Completing the square for a three-term power-law potential in two dimensions

(a) A particle in two dimensions has H = −∇² + V with V = 2r² + r/2 − 4/r (ħ²/2m = 1). E₀ is its lowest energy with angular momentum ℓ = 1. Bound E₀ from below by factorizing H, and from above by a trial state.
(b) As in (a), with V = 2r² + r − 4/r.

Bounds are rounded outwards (lower ones down, upper ones up). Gaps, and the percentages by which bounds miss, come from the rounded numbers as printed.

(a) Writing ψ = re^(iθ)f(r) makes f a radial function in 4 dimensions, with ∇²f = f″ + 3f′/r and weight r³.

For real W(r), integrating ‖f′ + Wf‖² by parts gives H = A†A + U, with A = d/dr + W and U = V + div W − W², where div W = W′ + 3W/r (it is enough to treat f that vanish near r = 0). As A†A ≥ 0, E₀ ≥ inf U, and a number lies under U if the difference can be written with no negative term.

With W = a, U = 2r² + r/2 − a² + (3a − 4)/r, and inf U is largest near a = 2.00. For W = 2,
  div W = 6/r and W² = 4
  U = 2r² + r/2 − 4 + 2/r
  r(U − 1/8) = 2r³ + r²/2 − 33r/8 + 2 = (r − 3/4)²(2r + 7/2) + 1/32 ≥ 0
so E₀ ≥ 1/8 = 0.125.

With W = br + a, U = (2 − b²)r² + (1/2 − 2ab)r + 4b − a² + (3a − 4)/r, and inf U is largest near a = 1.33 and b = 0.945. For W = 9r/10 + 4/3,
  div W = 18/5 + 4/r and W² = 81r²/100 + 12r/5 + 16/9
  U = 119r²/100 − 19r/10 + 82/45
  U − 239/225 = 119r²/100 − 19r/10 + 19/25 = (19/16)(r − 4/5)² + r²/400 ≥ 0
so E₀ ≥ 239/225 > 1.062.

Upper bound. The mean energy of any trial state is at least E₀. The state f = e^(−a²r²/2) has ⟨rⁿ⁺²⟩/⟨rⁿ⟩ = (n + 4)/(2a²) and ⟨r⟩ = 3√π/(4a), and kinetic energy 2a². So ⟨H⟩ = 2a² + 4/a² + 3√π/(8a) − 2√π·a, which has a minimum near a = 1.52, and a = 3/2 gives E₀ ≤ 9/2 + 16/9 + √π/4 − 3√π = 113/18 − 11√π/4 < 1.404.

A more flexible state does better. Take f = (1 + 13r/3)φ with φ = e^(−10r/3), so that f′/φ = 1 − 130r/9. Averaging over the normalized φ², ⟨rⁿ⁺¹⟩/⟨rⁿ⟩ = 3(n + 4)/20, so ⟨1/r⟩ = 20/9, ⟨r⟩ = 3/5, ⟨r²⟩ = 9/20, ⟨r³⟩ = 81/200 and ⟨r⁴⟩ = 1701/4000. Then
  norm = ⟨169r²/9 + 26r/3 + 1⟩ = 169/20 + 26/5 + 1 = 293/20
  kinetic = ⟨16900r²/81 − 260r/9 + 1⟩ = 845/9 − 52/3 + 1 = 698/9
  potential = ⟨338r⁴/9 + 481r³/18 + 19r²/3 − 1343r/18 − 104/3 − 4/r⟩ = 31941/2000 + 4329/400 + 57/20 − 1343/30 − 104/3 − 80/9 = −528113/9000
and E₀ ≤ (698/9 − 528113/9000)/(293/20) = 56629/43950 < 1.289.

So 1.062 ≤ E₀ ≤ 1.289, a gap of 4.7% of the kinetic energy (4.83). Numerically (uncertified) E₀ ≈ 1.2290. On the same scale the lower bounds 0.125 and 1.062 miss it by 23% and 3.5%, and the upper bounds 1.404 and 1.289 by 3.6% and 1.2%. In the numerical state, and for the last W, ⟨A†A⟩ makes up 5% of E₀ − 239/225 and ⟨U − 239/225⟩ the other 95%.

(b) With W = a, U = 2r² + r − a² + (3a − 4)/r, and inf U is largest near a = 2.04. For W = 2,
  div W = 6/r and W² = 4
  U = 2r² + r − 4 + 2/r
  r(U − 1/2) = 2r³ + r² − 9r/2 + 2 = 2r(r − 3/4)² + 4(r − 45/64)² + 23/1024 ≥ 0
so E₀ ≥ 1/2 = 0.5.

With W = br + a, U = (2 − b²)r² + (1 − 2ab)r + 4b − a² + (3a − 4)/r, and inf U is largest near a = 1.33 and b = 1.02. For W = r + 4/3,
  div W = 4 + 4/r and W² = r² + 8r/3 + 16/9
  U = r² − 5r/3 + 20/9
  U − 55/36 = r² − 5r/3 + 25/36 = (r − 5/6)² ≥ 0
so E₀ ≥ 55/36 > 1.527.

Upper bound. The state f = e^(−a²r²/2) has ⟨rⁿ⁺²⟩/⟨rⁿ⟩ = (n + 4)/(2a²) and ⟨r⟩ = 3√π/(4a), and kinetic energy 2a². So ⟨H⟩ = 2a² + 4/a² + 3√π/(4a) − 2√π·a, which has a minimum near a = 1.56, and a = 3/2 gives E₀ ≤ 9/2 + 16/9 + √π/2 − 3√π = 113/18 − 5√π/2 < 1.847.

A more flexible state does better. Take f = (1 + 25r/6)φ with φ = e^(−10r/3), so that f′/φ = 5/6 − 125r/9. Averaging over the normalized φ², ⟨rⁿ⁺¹⟩/⟨rⁿ⟩ = 3(n + 4)/20, so ⟨1/r⟩ = 20/9, ⟨r⟩ = 3/5, ⟨r²⟩ = 9/20, ⟨r³⟩ = 81/200 and ⟨r⁴⟩ = 1701/4000. Then
  norm = ⟨625r²/36 + 25r/3 + 1⟩ = 125/16 + 5 + 1 = 221/16
  kinetic = ⟨15625r²/81 − 625r/27 + 25/36⟩ = 3125/36 − 125/9 + 25/36 = 1325/18
  potential = ⟨625r⁴/18 + 1225r³/36 + 31r²/3 − 616r/9 − 100/3 − 4/r⟩ = 945/64 + 441/32 + 93/20 − 616/15 − 100/3 − 80/9 = −28853/576
and E₀ ≤ (1325/18 − 28853/576)/(221/16) = 13547/7956 < 1.703.

So 1.527 ≤ E₀ ≤ 1.703, a gap of 3.5% of the kinetic energy (5.03). Numerically (uncertified) E₀ ≈ 1.6546. On the same scale the lower bounds 0.500 and 1.527 miss it by 23% and 2.5%, and the upper bounds 1.847 and 1.703 by 3.8% and 0.96%. In the numerical state, and for the last W, ⟨A†A⟩ makes up 3% of E₀ − 55/36 and ⟨U − 55/36⟩ the other 97%.